Casimir bounds for Cu₈ as a triple cubane

All 8 sites are Cu²⁺ (s = 1/2). H = Σ J Sᵢ·Sⱼ over 16 bonds (model values, cm⁻¹):
J = 40 on 1–3, 1–4, 2–3, 2–4, 3–4, 3–5, 3–6, 4–5, 4–6, 5–6, 5–7, 5–8, 6–7, 6–8
J = −20 on 1–2, 7–8
Bound E₀, the lowest of its 256 energies, by splitting H into solvable pieces.

Bounds are rounded outwards (lower ones down, upper ones up). Gaps, the slack and its shares come from the printed numbers.

If H is a sum of pieces, E₀ is at least the sum of their lowest eigenvalues. S(A) sums the spins on the sites A, so S(A)² = Σ s(s+1) + 2Σ Sᵢ·Sⱼ. Two such spins of sizes a and b, coupled to c (written a ⊗ b → c), have S(A)·S(B) = [c(c+1) − a(a+1) − b(b+1)]/2. Images are under the 32 symmetries generated by (7 8), (5 6), (3 4), (1 2) and (1 7)(2 8)(3 5)(4 6).

Minimizing each bond, E₀ ≥ −2×20×(1/2)×(1/2) − 14×40×(1/2)×(1/2 + 1) = −430. That would need S₃·S(1,2,4,5,6) = −5×0.75 = −3.75, below its minimum −1.75.

A star is a site with some of its neighbours. A linear program shares the couplings among stars:
  20 S₃·S(1,2,4,5,6) ≥ −20×(1/2)×(5/2 + 1) = −35; likewise S₄·S(1,2,3,5,6), S₅·S(3,4,6,7,8) and S₆·S(3,4,5,7,8)
  20 S₁·S(3,4) ≥ −20×(1/2)×(1 + 1) = −20; likewise S₂·S(3,4), S₇·S(5,6) and S₈·S(5,6)
  −20 S₁·S₂ ≥ −20×(1/2)×(1/2) = −5; likewise S₇·S₈
Pairs in several pieces get their full J: 2×20 = 40 on 1–3, 3–4, 3–5 (and pairs equivalent by symmetry). So E₀ ≥ −4×35 − 4×20 − 2×5 = −230. No weights do better: ⟨Sᵢ·Sⱼ⟩ = 0.25 on 1–2, 7–8; −0.5 on 1–3, 1–4, 2–3, 2–4, 5–7, 5–8, 6–7, 6–8; −0.25 on 3–4, 3–5, 3–6, 4–5, 4–6, 5–6 obeys all such inequalities at this energy. But it makes S(1,3,4)² = 2.25 + 2×(−2×0.5 − 0.25) = −0.25, below its minimum 0.75.

Adding triangles and tetrahedra:
  20 S₃·S(1,2,5,6) ≥ −20×(1/2)×(2 + 1) = −30; likewise S₄·S(1,2,5,6), S₅·S(3,4,7,8) and S₆·S(3,4,7,8)
  10 S(1,3,4)² ≥ 10×(1/2)×(3/2) = 7.5; likewise S(2,3,4)², S(5,6,7)² and S(5,6,8)²
  −20 S₁·S₂ ≥ −20×(1/2)×(1/2) = −5; likewise S₇·S₈
Pairs in several pieces get their full J: 2×20 = 40 on 1–3, 3–4, 3–5 (and pairs equivalent by symmetry). Subtract the squares' s(s+1) terms, 120×0.75 = 90. So E₀ ≥ −4×30 + 4×7.5 − 2×5 − 90 = −190. Bicliques such as S(3,4)·S(1,2,5,6) gain nothing.

Any state's mean energy bounds E₀ from above. A collinear state with 3, 4, 7, 8 down frustrates 3–4, 5–6 and gives −12×10 − 2×5 + 2×10 = −110. In a coupled state Sᵢ acts as gᵢS(A) (projection theorem), with g = 1 at first. Joining A to B adds the energy K times the product S(A)·S(B), where K = Σ J gᵢgⱼ over the bonds between them:
  Align S(1,2,5,6) to 2: g = 1/4, inner bonds −20×0.25 + 40×0.25 = 5.
  Align S(3,4,7,8) to 2: g = 1/4, inner bonds 40×0.25 − 20×0.25 = 5.
  S(1,2,5,6) with S(3,4,7,8), 2 ⊗ 2 → 0: product (0 − 6 − 6)/2 = −6, K = 12×40×(1/4)×(1/4) = 30, energy −180.
So E₀ ≤ 2×5 − 180 = −170, with S = 0.

method | certified E₀ | relative gap to −175.83
16 bonds | ≥ −430.00 | 145%
+ 120 stars | ≥ −230.00 | 31%
+ 15 triangles and tetrahedra | ≥ −190.00 | 8.1%
+ 27 bicliques | ≥ −190.00 | 8.1%
+ mixtures of S(A)², S(B)², S(A)·S(B) (<0.1 s) | ≥ −190.00 | 8.1%
SDP, ⟨O†O⟩ ≥ 0 for O linear in the spins (6 moments, <0.1 s) | ≥ −330.01 | 88%
SDP, O quadratic (29 moments, <0.1 s) | ≥ −175.99 | 0.091%
collinear | ≤ −110.00 | 37%
coupled | ≤ −170.00 | 3.3%
diagonalization (blocks ≤ 28, <0.1 s) | −175.84 to −175.83 | 0

Uncertified ⟨Sᵢ·Sⱼ⟩, averaged over images, in the ground state (coupled state in brackets): 0.250 (0.250) on 1–2, −0.438 (−0.375) on 1–3, 0.250 (0.250) on 3–4, −0.286 (−0.375) on 3–5. The last split's slack, −175.83 + 190 = 14.17, divides among its pieces by how far their means in that state (from unrounded correlations) exceed their minima:
piece | mean | minimum | share with images
10 S(1,3,4)² | 9.99 | 7.5 | 70%
20 S₃·S(1,2,5,6) | −28.94 | −30 | 30%
−20 S₁·S₂ | −5 | −5 | 0%

Diagonalization finds S = 0 for the ground state. It puts other total spins, led by 1, above −155.47, so at least 20.36 cm⁻¹ higher.